Slowest relaxation of a stirred mixture of 4 species

N particles react by
2A ⇌ A + D, k = 1 forward, 3 back
2A ⇌ B + C, k = 1 forward, 9 back
A + B ⇌ A + D, k = 1 forward, 1 back
A + B ⇌ C + D, k = 1 forward, 3 back
A + D ⇌ 2D, k = 1 forward, 3 back
2B ⇌ 2C, k = 1 forward, 1 back
2C ⇌ 2D, k = 1 forward, 1 back
at rates k·nn′/N, or k·n(n − 1)/N for like reactants. Bound the master equation's least nonzero decay rate Δ, over all compositions, as N → ∞.

All bounds are rounded outwards (lower ones down, upper ones up). The percentage width comes from the printed bounds.

Write dp/dt = −Hp/N. Detailed balance holds at A:B:C:D = 3:1:1:1, so H is similar to a sum of positive terms hᵢⱼ, one for each pair of particles. Two particles: H = [[4,0,−3,0,−9,0,0,0], [0,2,−1,0,0,0,−3,0], [−2,−1,5,0,0,0,0,−6], [0,0,0,2,0,−2,0,0], [−2,0,0,0,9,0,0,0], [0,0,0,−2,0,4,0,−2], [0,−1,0,0,0,0,3,0], [0,0,−1,0,0,−2,0,8]] on AA,AB,AD,BB,BC,CC,CD,DD; and H = 0 on any other pair. So a pair term has norm at most 11.764.

Upper bounds. The fractions obey a′ = −3a² − ab + 2ad + 18bc + 3cd + 3d², b′ = a² − 2ab + ad − 2b² − 9bc + 2c² + 3cd, c′ = a² + ab + 2b² − 9bc − 4c² − 3cd + 2d², d′ = a² + 2ab − 3ad + 2c² − 3cd − 5d². Near an equilibrium, linear observables are eigenfunctions up to an error of order 1/√N, so each nonzero eigenvalue x of the linearized dynamics is at least Δ. Its matrix is minus the Jacobian. For example, by composition A:B:C:D,
3:1:1:1 has [[17,−15,−21,−15], [−5,19,2,−6], [−7,2,20,−1], [−5,−6,−1,22]]/6, x(36x³ − 468x² + 1937x − 2519) = 0, so Δ ≤ 2.662.

Lower bounds. H² sums products of pair terms that coincide (≥ 0), share one particle (T) or are disjoint (R ≥ 0). If T + tR ≥ κH for n particles and some fixed t, averaging over the n-subsets of N particles gives T + tR(n − 3)/(N − 3) ≥ κH(N − 2)/(n − 2). For large N the left side is at most H², so Δ ≥ κ/(n − 2).

Lower bounds on Δ as n grows. Knabe's version uses only the n-particle gap ε and the pair term's norm, and the other columns are κ/(n − 2):
n | largest matrix | gap ε of H ≥ | Knabe (ε − 11.764)/(n − 2) | t = 0 | t = 1 | t = 100 | seconds
3 | 20 | 1.088 | none | fails (≈ −2.9) | fails (≈ −2.9) | fails (≈ −2.9) | 0.02
4 | 35 | 2.861 | none | fails (≈ −1.2) | fails (≈ −0.18) | 1.67 | 0.03
5 | 56 | 5.204 | none | fails (≈ −0.16) | 0.791 | 2.617 | 0.04
7 | 120 | 11.55 | none | 0.501 | 1.61 | 2.643 | 0.08
10 | 286 | 22.28 | 1.3145 | 0.785 | 2.02 | 2.651 | 0.4

So 2.651 ≤ Δ ≤ 2.662, a width of 0.41% of the upper bound. A worst state (uncertified) at n = 10, t = 100 has mean composition 45:19:20:16%, against 50:17:17:17% (100% in all before rounding) for the best equilibrium above.